Stability against breakup of charges (+6, −2, −3, −1) of masses (3, 1.5, 1.5, 1)

Four point charges move in continuous three-dimensional space, with H = Σ pᵢ²/2mᵢ + Σᵢ<ⱼ qᵢqⱼ/rᵢⱼ and ħ = 1. Particles 1 to 4 have charges +6, −2, −3, −1 and masses 3, 1.5, 1.5, 1. E is the bottom of the spectrum, at zero total momentum. Labels such as 12 name groups of particles. Is there a bound state, and by how much?

All bounds are rounded outwards (lower ones down, upper ones up). Percentages come from the printed numbers and, except the first trial function's, are rounded down.

By the HVZ theorem the continuum starts at the lowest breakup into two fragments. A trial energy proves binding only against lower bounds on those. A fragment with no attraction counts as 0, and a pair with attraction −g/r and ν = 1/mᵢ + 1/mⱼ has −g²/(2ν). Triples are bounded below by a verified local energy (Barta) or by their pairs. Upper bounds come from Gaussians or from their own breakups. Rounded outwards:
12: g = 12, ν = 1, energy −72
13: g = 18, ν = 1, energy −162
14: g = 6, ν = 4/3, energy −13.5
123: [−188.205, −187.888], at least 15% below its pair 13
124: [−79.002, −78.872], at least 9.5% below its pair 12
134: [−166.264, −165.812], at least 2.3% below its pair 13

The breakups are:
fragments | their charges | energy
123 + 4 | +1, −1 | [−188.205, −187.888]
134 + 2 | +2, −2 | [−166.264, −165.812]
13 + 24 | +3, −3 | −162
124 + 3 | +3, −3 | [−79.002, −78.872]
12 + 34 | +4, −4 | −72
14 + 23 | +5, −5 | −13.5
234 + 1 | −6, +6 | 0
The lowest is 123 + 4. If the lowest breakup has oppositely charged fragments, their 1/r tail binds them. Here every breakup is of that type. So the system is bound whatever a trial function gives.

A first trial function is exp(−Σ aᵢⱼrᵢⱼ²), with a₁₂ = 15, a₁₃ = 88, a₁₄ = 0.17 and the rest zero. Its kinetic energy is (3/2)Σaν ≈ (3/2)(15 × 1 + 88 × 1 + 0.17 × 4/3) ≈ 154.8. Each ⟨1/r⟩ is √(8/(πΩ)), where Ω is the pair's resistance in a network of conductances aᵢⱼ: Ω₁₂ = 0.06667, Ω₁₃ = 0.01136, Ω₁₄ = 5.882, Ω₂₃ = 0.07803, Ω₂₄ = 5.949, Ω₃₄ = 5.894. The potential energy is −12 × 6.180 − 18 × 14.97 − 6 × 0.6580 + 6 × 5.713 + 2 × 0.6543 + 3 × 0.6573 ≈ −310.0. The total, about −155.2, is 18% short of −188.205.

Sums of such Gaussians, with every aᵢⱼ locally optimized as a random search adds terms, under a growing cap on their widths, give in ball arithmetic the upper bounds U. Margins are relative, and rounded down.
Gaussians | U | margin below −188.205 | below −187.888 (no proof) | seconds
1 | −156.1 | −17.1% | −17.0% | 0.01
3 | −181.1 | −3.78% | −3.62% | 0.05
8 | −187.2 | −0.534% | −0.367% | 0.2
20 | −188.205 | 0% | 0.168% | 0.6
60 | −188.346 | 0.0749% | 0.243% | 1.6
200 | −188.366 | 0.0855% | 0.254% | 7.5

U first passes −188.205 with 60 Gaussians. The system is bound, by at least 0.161. A separate splitting of H into triples gives E ≥ −189.04, so the binding energy is at most 1.16.

In the last trial state (⟨1/r⟩ is rounded so as to raise the energy, and ⟨r⟩ is uncertified):
pairs | qᵢqⱼ | ⟨1/r⟩ | ⟨r⟩ | ⟨r⟩ of the pair alone
12 | −12 | 8.7078 | 0.180 | 0.125
13 | −18 | 17.366 | 0.0875 | 0.0833
14 | −6 | 0.98717 | 1.58 | 0.333
23 | +6 | 6.9060 | 0.201 | –
24 | +2 | 0.95550 | 1.59 | –
34 | +3 | 0.97897 | 1.58 | –